The best order of 6 unequal ions in a linear harmonic trap

6 classical particles move on the x axis: 1 of kind A (charge q = 1, trap energy 0.5x² − 0.1x), 4 of kind B (charge q = 3, trap energy 1.5x² − 1.5x) and 1 of kind C (charge q = 4, trap energy 2x² − 0.8x). A pair at distance r adds qq′/r. Find the order in the ground state, and enclose its energy E₀.

Bounds, including the cost of other orders, are rounded outwards (lower ones down, upper ones up), and the closest rival's energy down and its slack up. Percentages come from the printed bounds.

In a fixed order each pair energy is convex in x′ − x, so it lies above its tangent at trial positions, a constant force qq′/r². The particles then decouple. With G the net force on one from the others and the linear term, minimizing kx²/2 − Gx, where k = q, gives E ≥ E_trial − Σ (kx − G)²/(2k) for that whole order. Take ACBBBB at −3.02, −1.7, −0.35, 0.78, 1.93, 3.22. For each later particle, a row gives the distance, the pair energy and the force on that particle.
A₁ | 1.32, 3.0303, 2.296 | 2.67, 1.1236, 0.421 | 3.8, 0.7895, 0.208 | 4.95, 0.6061, 0.122 | 6.24, 0.4808, 0.077
C₂ | 1.35, 8.8889, 6.584 | 2.48, 4.8387, 1.951 | 3.63, 3.3058, 0.911 | 4.92, 2.439, 0.496
B₃ | 1.13, 7.9646, 7.048 | 2.28, 3.9474, 1.731 | 3.57, 2.521, 0.706
B₄ | 1.15, 7.8261, 6.805 | 2.44, 3.6885, 1.512
B₅ | 1.29, 6.9767, 5.408
particle | G | kx | slack
A₁ | −3.024 | −3.02 | 8.0×10⁻⁶
C₂ | −6.846 | −6.8 | 0.00026
B₃ | −0.98 | −1.05 | 0.00082
B₄ | 2.39 | 2.34 | 0.00042
B₅ | 5.661 | 5.79 | 0.0028
B₆ | 9.699 | 9.66 | 0.00025
The rows' pair energies sum to 6.0303 + 19.4724 + 14.433 + 11.5146 + 6.9767, and the trap adds 25.8685. The minimum for ACBBBB is therefore in [84.2909, 84.2955].

trial for ACBBBB | lower | upper | gap/E₀
equal spacing 1.2 from −2.9, matched to the equilibrium | 81.5 | 84.7 | 3.8%
equilibrium rounded to 0.1 | 83.96 | 84.34 | 0.45%
equilibrium rounded to 0.01 | 84.2909 | 84.2955 | 0.0055%
equilibrium rounded to 0.001 | 84.294962 | 84.295019 | 6.8×10⁻⁵%

The closest rival, ABCBBB, taken at −3.04, −1.85, −0.52, 0.75, 1.9, 3.2, has the unbalanced forces −0.017, 0.06, −0.062, −0.074, 0.092, 0.022, so it can't go below its energy less its slack, 85.344 − 0.004 = 85.34. Certifying all 30 orders at their equilibria, in interval arithmetic, took 0.05 s. The table has the lowest 14 and the highest two.
rank | order | spacings | E, at least
1 | ACBBBB | 1.32, 1.35, 1.13, 1.14, 1.29 | 84.295014
2 | ABCBBB | 1.19, 1.33, 1.27, 1.16, 1.30 | 85.34
3 | CABBBB | 1.02, 0.87, 1.11, 1.14, 1.29 | 85.37
4 | CBABBB | 1.39, 0.79, 0.81, 1.13, 1.29 | 86.08
5 | CBBABB | 1.41, 1.12, 0.78, 0.82, 1.28 | 86.53
6 | ABBCBB | 1.19, 1.21, 1.22, 1.30, 1.31 | 86.57
7 | BACBBB | 0.91, 0.97, 1.26, 1.15, 1.30 | 86.57
8 | CBBBBA | 1.41, 1.13, 1.12, 1.20, 1.08 | 86.73
9 | CBBBAB | 1.41, 1.13, 1.10, 0.84, 0.94 | 86.78
10 | BCABBB | 1.39, 0.92, 0.82, 1.14, 1.29 | 86.96
11 | BCBABB | 1.40, 1.26, 0.79, 0.83, 1.28 | 87.47
12 | BCBBBA | 1.40, 1.28, 1.13, 1.20, 1.08 | 87.69
13 | BCBBAB | 1.40, 1.27, 1.11, 0.84, 0.94 | 87.73
14 | BABCBB | 0.90, 0.87, 1.21, 1.29, 1.31 | 87.83
29 | BBBABC | 1.27, 1.10, 0.76, 0.79, 1.30 | 92.46
30 | BBBBAC | 1.27, 1.11, 1.07, 0.80, 0.97 | 92.74
The first equilibrium's energy is at most 84.295015. So 84.295014 ≤ E₀ ≤ 84.295015, and the ground state is ACBBBB. Any other order costs at least 1.0 more, about 1.2% of E₀.